How a Zeeman field on H polarizes the rest of HSiC⁻

HSiC⁻ is linear, in the order H–Si–C along z. It has Si–H = 1.52 Å and Si–C = 1.69 Å. Ĥ is the Coulomb Hamiltonian of 10 electrons (12 more are frozen) in 9 orbitals: 5σ² 6σ² 7σ² 2π⁴ of Hartree–Fock (RHF) in aug-cc-pVDZ, and the 4 virtual combinations closest to the STO-3G space. Its rounded integrals define a finite-basis problem, not the continuum one. Energies are in Eh, with totals counted from E(RHF) = −327.176 Eh. The Fock levels are 5σ −0.607 (59% on C), 6σ −0.412 (46% on H), 7σ −0.166 (74% on C), 2π −0.085 (55% on Si), 8σ 0.422 (43% on Si), 3π 0.449 (55% on C) and 9σ 0.991 (59% on Si). Percentages are uncertified weights of orbitals on atoms and, below, of vectors in excitations i → a of the RHF determinant (only the largest are listed).

ψ is the lowest of 1436 ¹A₁ states (in C₂v), with energy E₀. Let O_b be the valence spin S_z on atom b, in Löwdin-orthogonalized projections of the valence STO-3G functions. Adding −εO_a to Ĥ, where a is H, changes ⟨O_b⟩ by εR_b to first order. Bound R_b, first when b is C. Bounds are rounded outwards. Widths are taken from the printed bounds; other table entries, intermediate steps and diagnostics use unrounded values.

As an exception, the self-response's ratio to the uncoupled one comes from the printed numbers. Its range is rounded outwards.

R_b = 2⟨f|K⁻¹|g⟩, where K = Ĥ − E₀, and f and g are O_aψ and O_bψ, both triplets. An untimed diagonalization, then verified, supplies ψ and the gap in K ⪰ Δ for each symmetry in which f has a part:
symmetry | states | lowest state | Δ | f consists of | ‖f‖ | ‖g‖ | ⟨f, g⟩
³A₁ | 1880 | 80% 2π → 3π | 0.179 | 50% 6σ → 8σ and 19% 6σ → 9σ | 0.3851 | 0.7192 | −0.016

For any x and y, with residuals r = f − Kx and s = g − Ky, J = ⟨f, y⟩ + ⟨x, s⟩ is off by ⟨r|K⁻¹|s⟩. As ‖2K⁻¹ − 1/Δ‖ ≤ 1/Δ, R_b lies in 2J + (⟨r, s⟩ ± ‖r‖‖s‖)/Δ (Barnsley–Robinson). With x = y = 0 this is (−0.01602 ± 0.3851×0.7192)/0.179 ≈ [−1.64, 1.46]. Taking x = f/ω, with f's mean excitation energy ω = 0.465, and y likewise, gives −0.1874 + (−0.01999 ± 0.2006×0.7120)/0.179 ≈ [−1.10, 0.50]. Later rows make J stationary in larger spaces: the span of O_cψ over all atoms c, or excitations of the determinant. Widths are relative to the uncertified R_b = −0.251.
x and y | dimension | ms | 2J | centre shift | ± | R_b | relative width | R_a
x = y = 0 | 0 | 9 | 0 | −0.09 | 1.547 | [−1.64, 1.46] | 1240% | [0.00, 1.66]
x ∝ f, y ∝ g | 1 | 16 | −0.187 | −0.112 | 0.798 | [−1.10, 0.50] | 637% | [0.63, 1.09]
span of all O_cψ | 2 | 15 | −0.187 | −0.232 | 0.814 | [−1.24, 0.40] | 653% | [0.64, 1.11]
singles | 8 | 29 | −0.11 | −0.252 | 1.99 | [−2.36, 1.63] | 1590% | [0.52, 2.15]
up to doubles | 73 | 33 | −0.169 | −0.214 | 1.886 | [−2.27, 1.51] | 1510% | [0.56, 2.08]
up to triples | 373 | 35 | −0.233 | −0.09 | 0.392 | [−0.72, 0.07] | 315% | [0.74, 1.07]
up to quadruples | 972 | 72 | −0.246 | −0.029 | 0.217 | [−0.50, −0.05] | 179% | [0.75, 0.95]
up to quintuples | 1568 | 180 | −0.2508 | −0.0032 | 0.0124 | [−0.267, −0.241] | 10% | [0.767, 0.784]

The 2 vectors made from the correlated ψ give an interval 2.3 times narrower than the 73 excitations of the determinant.

For all atoms, beside the uncertified sum over uncoupled RHF orbitals:
b | bonds from H | ⟨f, g⟩ | uncoupled | x ∝ f, y ∝ g | span of all O_cψ | up to quintuples | first of all the trial spaces to fix the sign
H | 0 | 0.1483 | 0.271 | [0.63, 1.09] | [0.64, 1.11] | [0.767, 0.784] | x ∝ f, y ∝ g
Si | 1 | −0.1323 | −0.221 | [−1.39, 0.06] | [−1.24, 0.33] | [−0.535, −0.508] | up to triples
C | 2 | −0.0160 | −0.050 | [−1.10, 0.50] | [−1.24, 0.40] | [−0.267, −0.241] | up to quadruples

Alternation of the sign with the number of bonds provably fails at C. By the best bounds on R_a, the self-response is 2.83 to 2.90 times the uncoupled one.